A sum of squares for two coupled anharmonic coordinates

(a) A particle in two dimensions has H = −∇² + V with V = x⁴ + 4x²y² + 2x² + y²/4 (ħ²/2m = 1). E₀ is its lowest energy. Enclose E₀ between a sum of squares and a Gaussian.
(b) As in (a), with V = x⁴ + 4x²y² + 2x² + 2y².
(c) As in (a), with V = x⁴ + 4x²y² + 2x² + 9y².

Bounds are rounded outwards (lower ones down, upper ones up). Gaps and percentages come from the rounded numbers as printed.

(a) For any real vector field W, H = ΣAᵢ†Aᵢ + U with Aᵢ = ∂ᵢ + Wᵢ and U = V + div W − |W|². So E₀ ≥ min U.

W = (x/2, y/2) has div W = 1 and |W|² = x²/4 + y²/4, so
  U = x⁴ + 4x²y² + 7x²/4 + 1
and E₀ ≥ 1.

W = (3x/2, y/2) has div W = 2 and |W|² = 9x²/4 + y²/4, so
  U = x⁴ + 4x²y² − x²/4 + 2
    = (x² − 1/8)² + 4x²y² + 127/64
and E₀ ≥ 127/64 > 1.984.

Upper bound. Let ψ² be Gaussian with variances (α, β) and mean 0, so that its kinetic energy is 1/(4α) + 1/(4β). Here ⟨V⟩ = 3α² + 4αβ + 2α + β/4. With α = 1/4 and β = 1/2, E₀ ≤ (1 + 1/2) + (3/16 + 1/2 + 1/2 + 1/8) = 45/16 < 2.813.

So 1.984 ≤ E₀ ≤ 2.813, a gap of 30% of the zero-point energy. Numerically (uncertified) E₀ ≈ 2.7425. On the same scale the lower bounds 1.000 and 1.984 miss it by 64% and 28%, and the upper by 2.6%.

(b) W = (7x/5, 7y/5) has div W = 14/5 and |W|² = 49x²/25 + 49y²/25, so
  U = x⁴ + 4x²y² + x²/25 + y²/25 + 14/5
    = (x² + 1/50)² + 4x²y² + y²/25 + 6999/2500
and E₀ ≥ 6999/2500 > 2.79.

W = (8x/5, 7y/5) has div W = 3 and |W|² = 64x²/25 + 49y²/25, so
  U = x⁴ + 4x²y² − 14x²/25 + y²/25 + 3
    = (x² − 7/25)² + 4x²y² + y²/25 + 1826/625
and E₀ ≥ 1826/625 > 2.92.

Upper bound. Here ⟨V⟩ = 3α² + 4αβ + 2α + 2β. With α = 1/4 and β = 1/4, E₀ ≤ (1 + 1) + (3/16 + 1/4 + 1/2 + 1/2) = 55/16 < 3.44.

So 2.92 ≤ E₀ ≤ 3.44, a gap of 15% of the zero-point energy. Numerically (uncertified) E₀ ≈ 3.395. On the same scale the lower bounds 2.79 and 2.92 miss it by 18% and 14%, and the upper by 1.3%.

(c) W = (5x/3, 5y/3) has div W = 10/3 and |W|² = 25x²/9 + 25y²/9, so
  U = x⁴ + 4x²y² − 7x²/9 + 56y²/9 + 10/3
    = (x² − 7/18)² + 4x²y² + 56y²/9 + 1031/324
and E₀ ≥ 1031/324 > 3.182.

W = (5x/3, 3y) has div W = 14/3 and |W|² = 25x²/9 + 9y², so
  U = x⁴ + 4x²y² − 7x²/9 + 14/3
    = (x² − 7/18)² + 4x²y² + 1463/324
and E₀ ≥ 1463/324 > 4.515.

Upper bound. Here ⟨V⟩ = 3α² + 4αβ + 2α + 9β. With α = 1/4 and β = 1/6, E₀ ≤ (1 + 3/2) + (3/16 + 1/6 + 1/2 + 3/2) = 233/48 < 4.855.

So 4.515 ≤ E₀ ≤ 4.855, a gap of 7.0% of the zero-point energy. Numerically (uncertified) E₀ ≈ 4.8410. On the same scale the lower bounds 3.182 and 4.515 miss it by 34% and 6.7%, and the upper by 0.29%.